Second-order bounds on the C4–N5 π bond order in quinazoline

Quinazoline, C₈H₆N₂, has the SMILES c1ccc2ncncc2c1, whose order numbers its heavy atoms. It is held planar, with these (y, z) in Å: C1 (0.60, −2.14), C2 (−0.82, −2.10), C3 (−1.50, −0.90), C4 (−0.78, 0.32), N5 (−1.45, 1.51), C6 (−0.71, 2.60), N7 (0.65, 2.69), C8 (1.30, 1.54), C9 (0.65, 0.28), C10 (1.33, −0.97). Hydrogens lie on the outer bisectors, with C–H = 1.09 Å. Ĥ is the Coulomb Hamiltonian of 8 of its 10 valence π electrons (60 electrons in all are frozen) in 8 orbitals: π₂² π₃² π₄² π₅² of Hartree–Fock (RHF) in 6-31G, and the lowest 4 of the 5 virtual π combinations closest to the STO-3G space. Its rounded integrals define a finite-basis problem, not the continuum one. Energies are in Eh, with totals counted from E(RHF) = −415.163 Eh. The Fock levels are π₂ −0.494, π₃ −0.442 (28% on N5), π₄ −0.359, π₅ −0.327 (24% on C3), π₆ 0.127 (27% on C8), π₇ 0.174 (23% on C6), π₈ 0.255 and π₉ 0.333. Percentages are uncertified weights of orbitals on atoms and, below, of vectors in excitations i → a of the RHF determinant (only the largest are listed).

ψ is the lowest of 1764 ¹A′ states (in Cs), and A is the C4–N5 π bond order, ½(u†v + v†u) summed over spin, for their atomic p_x orbitals u and v. Operators are projected on these states. Atomic orbitals are the valence STO-3G functions, projected on all valence π orbitals, inactive ones included, and Löwdin-orthogonalized. Enclose ⟨A⟩ in ψ with a width quadratic in the error of the trial states φ: configuration interaction truncated by excitation rank. A sharp floor under the second level may be used. Bounds are rounded outwards. Widths are taken from the printed bounds; other table entries, intermediate steps and diagnostics use unrounded values.

As exceptions, shares of the width and ratios quoted in the text come from the printed numbers. The bound s on the sine of φ's angle to ψ is rounded up.

The one-electron matrix of A has the rounded eigenvalues −0.379, 0 (×6), 0.326, and the frozen electrons add 0.333. Filling the unrounded ones from either end with 4 pairs gives A₋ = −0.43 ≤ A ≤ A₊ = 0.99. The second ¹A′ level (33% π₄ → π₆), rounded down, is β = 0.166. A verified Cholesky factorization of Ĥ − β plus a rank-one term proves that only ψ lies below it (this step needs the whole matrix, and is not timed below). Let E and a be the means in φ, r = (Ĥ − E)φ, σ = ‖r‖ and f = (A − a)φ. By Temple and Eckart, the sine of φ's angle to ψ is at most s = σ/√(σ² + (β − E)²).

For x ⊥ φ, subtracting [Ĥ, |x⟩⟨φ| − |φ⟩⟨x|] from A leaves ⟨A⟩ unchanged since ψ is an eigenstate (the hypervirial theorem). In φ, the mean becomes a′ = a − 2⟨r, x⟩ and the spread ρ = ‖f − Kx‖, where K is Ĥ − E projected off φ. Splitting ψ along and across φ then puts ⟨A⟩ between a′ ∓ 2sρ + s²(A∓ − a′ ∓ 2σ‖x‖), and solving Kx ≈ f removes the term linear in s.

CISDTQ5 has E = −0.0790 and σ = 0.01573, so s = 0.01573/√(0.01573² + 0.2450²) ≈ 0.0641. It has a = 0.51395, ‖f‖ = 0.3647 and ⟨r, f⟩ = −5.54×10⁻⁷. On f, K has mean 0.43112 and root mean square 0.47607, so the best multiple is x = (0.43112/0.47607²) f = 1.90 f, with ρ = 0.3647×√(1 − (0.43112/0.47607)²) ≈ 0.155. With x minimizing ρ among m vectors f, Kf, …:
m | ms | ρ | ‖x‖ | a′ | 2sρ | lower | upper
0 | – | 0.365 | 0 | 0.51395 | 0.0467 | 0.463 | 0.563
1 | 8 | 0.155 | 0.694 | 0.51395 | 0.0198 | 0.490 | 0.536
2 | 16 | 0.0741 | 0.919 | 0.51368 | 0.00950 | 0.500 | 0.526
4 | 25 | 0.0280 | 1.02 | 0.51393 | 0.00360 | 0.506 | 0.520
8 | 39 | 0.00354 | 1.05 | 0.51393 | 0.000454 | 0.5094 | 0.5165
16 | 59 | 2.98×10⁻⁵ | 1.05 | 0.51392 | 3.81×10⁻⁶ | 0.5099 | 0.5161

At m = 8 the bounds are 0.51393 − 0.000454 − 0.00411×(0.944 + 0.033) and 0.51393 + 0.000454 + 0.00411×(0.476 + 0.033). The two terms in ρ are then 13% of the width, against 93% at m = 0. The last x is 23% π₃ → π₇, 15% π₄ → π₆ and 12% π₅ → π₆, and its largest contributions to a′ − a are 8.2×10⁻⁶ (π₂² π₄² π₅² → π₆² π₇² π₉²), −7.1×10⁻⁶ (π₃² π₄² π₅² → π₆² π₇² π₈²) and −5.6×10⁻⁶ (π₂ π₃² π₄² π₅ → π₆ π₇² π₈² π₉).

Diagonalization gives 0.513902, from which these errors are counted. Each row uses the first m within 15% of its best width, and the last column divides its width by 0.00388, the distance from RHF's 0.51778 to the uncertified true 0.51390 (A₋ or A₊ marks a bound no better than that):
φ | dimension | σ | s | error of a | of the last a′ | width at m = 0 | m used | lower | upper | relative width
RHF | 1 | 0.246 | 0.829 | 0.0039 | 0.017 | 1.4 | 0 | A₋ | A₊ | 370
CISD | 153 | 0.0900 | 0.353 | −0.00023 | 0.00097 | 0.69 | 8 | 0.37 | 0.61 | 62
CISDT | 569 | 0.0834 | 0.329 | 0.00099 | 0.00090 | 0.64 | 8 | 0.39 | 0.59 | 52
CISDTQ | 1195 | 0.0184 | 0.0748 | 8.8×10⁻⁶ | 2.6×10⁻⁵ | 0.13 | 8 | 0.5079 | 0.5174 | 2.4
CISDTQ5 | 1611 | 0.0157 | 0.0641 | 5.0×10⁻⁵ | 1.9×10⁻⁵ | 0.10 | 8 | 0.5094 | 0.5165 | 1.8
CISDTQ56 | 1747 | 0.00161 | 0.00659 | 1.6×10⁻⁷ | 1.2×10⁻⁷ | 0.0098 | 16 | 0.513860 | 0.513924 | 0.016

For RHF the commutator gains less than 15%. From CISD to CISDTQ56, s falls 54-fold, the plain width 70-fold and the corrected one 3800-fold. The RHF value, 0.5177849, is first excluded by CISDTQ, and CISDTQ56 proves that correlation in this space lowers ⟨A⟩ by 0.003860 to 0.003925. Of the uncertified shift, −0.0039, changes of occupation (chiefly π₃ −0.049, π₄ −0.064, π₅ −0.082, π₆ +0.086 and π₇ +0.063) supply −0.0113. The other 0.0074 is off-diagonal, A_pq times the density matrix, with its largest terms from π₅–π₆ (2×0.0713×0.0300 ≈ 0.0043), π₄–π₇ (2×0.0314×0.0245 ≈ 0.0015) and π₆–π₈ (2×0.0903×0.00720 ≈ 0.0013).